Six strictly correlated electrons in a Gaussian cloud with a dome-shaped core

In continuous three-dimensional space, six electrons have a density ρ that is the sum of a part ∝ √(1 − r²/4) for r < 2, holding 4, and a part ∝ exp(−r²/25), holding 2. Pairs at distance d repel with w = 1/d. V is the least mean repulsion of any plan, a joint distribution of the 6 positions with density ρ.

Bounds on V are rounded outwards (lower ones down, upper ones up), and percentages come from the printed numbers unless stated otherwise.

A first bound uses only ∫r²ρ = 4·2 + 2·37.5 = 83. As Σ_{i<j} d² = 6Σ|r_i|² − |Σr_i|², the mean d² of the 15 pairs is at most (2/5)·83 = 33.2, and since w is falling and convex in d², V is at least 15 times w at that d²: V ≥ 2.60.

Upper bounds. The mean number N(r) within r is 1, 2, … at r = 1.09, 1.41, 1.66, 1.95, 5.44. Cut ρ into 2400 thin shells of equal weight, deal them into 400 equally likely configurations, optimize each one's angles and rotate it at random. Placing electrons at N(r) = t, 1 + t, 2 + t, … for 0 < t < 1 gives V ≤ 4.4813, the zigzag t, 2 − t, 2 + t, 4 − t, 4 + t, … gives 4.4463, and annealing the deal gives 4.4352 (7 s).

Lower bounds. Suppose w ≥ g = u(r) + u(r′) + Σ_{l≤L} K_l(r, r′) P_l(cos θ) at all radii and mutual angles θ, where each kernel K_l is positive semidefinite. Summed over all pairs and self-pairs, its term is a sum of squared multipole moments, which average at least those of ρ (zero for l > 0). So V ≥ 5∫ρu + ½∬ρρK₀ − ½Σ∫ρK_l(r, r). A semidefinite program finds g in 18 radial splines, and interval arithmetic checks it everywhere, lowering it slightly where needed. Gaps to the best plan are relative to its repulsion:
L | unknowns | V ≥ | gap | time | g at r = r′ = 1.7
0 | 171 | 3.6583 | 18% | 5 s | 0.294
1 | 342 | 4.3981 | 0.84% | 8 s | 0.408 + 0.144 cos θ
2 | 513 | 4.4208 | 0.32% | 11 s | 0.434 + 0.181 cos θ + 0.041 P₂
3 | 684 | 4.4209 | 0.32% | 11 s | 0.434 + 0.181 cos θ + 0.041 P₂
4 | 855 | no gain | 0.32% | 15 s | 0.433 + 0.180 cos θ + 0.041 P₂
Terms of g under 0.0005 in size are left out.

So 4.4209 ≤ V ≤ 4.4352. What follows is uncertified. In the best plan, multipole fluctuations account for 3% of the unrounded gap (l = 0), 11% (l = 1) and 3% (l = 2). The rest is any other l, w − g on the plan's pairs, and discretization.

The bound's derivative approximates the Kantorovich potential v = δV/δρ; a trap −v would balance the repulsion. The last three columns are averages over the best plan, for an electron at r and for the count within r:
r | N(r) | ρ | v − v(8.8) | r² × outward force | distance to nearest neighbour | count's variance
0.62 | 0.20 | 0.20 | 1.98 | 0.17 | 1.9 | 0.16
0.91 | 0.61 | 0.18 | 1.83 | 0.44 | 1.8 | 0.24
1.1 | 1.04 | 0.17 | 1.73 | 0.68 | 1.9 | 0.19
1.3 | 1.63 | 0.16 | 1.61 | 0.95 | 1.9 | 0.23
1.5 | 2.36 | 0.14 | 1.50 | 1.24 | 2.0 | 0.91
1.6 | 2.75 | 0.12 | 1.45 | 1.38 | 2.0 | 1.17
1.7 | 3.15 | 0.11 | 1.39 | 1.54 | 2.0 | 1.05
1.9 | 3.88 | 0.066 | 1.28 | 1.93 | 1.9 | 0.18
3.3 | 4.34 | 0.0019 | 0.738 | 3.23 | 3.0 | 0.22
5 | 4.86 | 0.0011 | 0.371 | 3.98 | 4.5 | 0.12
6.8 | 5.41 | 0.00045 | 0.151 | 4.47 | 6.3 | 0.24
8.8 | 5.80 | 0.00013 | 0 | 4.72 | 8.4 | 0.16

How closely the rounded series for g follow w at r = r′ = 1.7:
θ | w | L = 1 | L = 2 | L = 3
15° | 2.253 | 0.547 | 0.646 | 0.646
30° | 1.136 | 0.533 | 0.616 | 0.616
45° | 0.769 | 0.510 | 0.572 | 0.572
60° | 0.588 | 0.480 | 0.519 | 0.519
75° | 0.483 | 0.445 | 0.464 | 0.464
90° | 0.416 | 0.408 | 0.414 | 0.414
105° | 0.371 | 0.371 | 0.371 | 0.371
120° | 0.340 | 0.336 | 0.338 | 0.338
150° | 0.304 | 0.283 | 0.303 | 0.303
180° | 0.294 | 0.264 | 0.294 | 0.294

Each program's dual is a relaxed pair distribution. In any plan 6 + 2⟨Σ_{i<j} P_l(cos θ)⟩ is a mean square, but these distributions need to keep it nonnegative only for l ≤ L:
l | L = 1 | L = 2 | L = 3 | plan
1 | 0.4 | 0.3 | 0.3 | 0.6
2 | −4 | 2.5 | 2.5 | 2.3
3 | 11 | 7 | 7 | 6
4 | 10 | 12 | 12 | 8
5 | 1.4 | 1.0 | 0.7 | 4
6 | 6 | 10 | 10 | 9

Some of the plan's configurations, as radii and angles from the outermost, with their repulsion before rounding:
9.4 at 0°, 2.0 at 86°, 2.0 at 86°, 1.9 at 83°, 1.6 at 179°, 0.49 at 5°: repulsion 4.60
8.3 at 0°, 3.0 at 116°, 1.8 at 72°, 1.8 at 72°, 1.2 at 162°, 0.71 at 53°: repulsion 4.47
6.9 at 0°, 4.0 at 144°, 1.6 at 74°, 1.6 at 74°, 1.2 at 56°, 0.85 at 176°: repulsion 4.41
7.8 at 0°, 3.3 at 125°, 1.8 at 75°, 1.8 at 75°, 0.96 at 49°, 0.94 at 169°: repulsion 4.46
5.9 at 0°, 5.0 at 133°, 1.5 at 65°, 1.3 at 75°, 1.3 at 165°, 1.0 at 74°: repulsion 4.40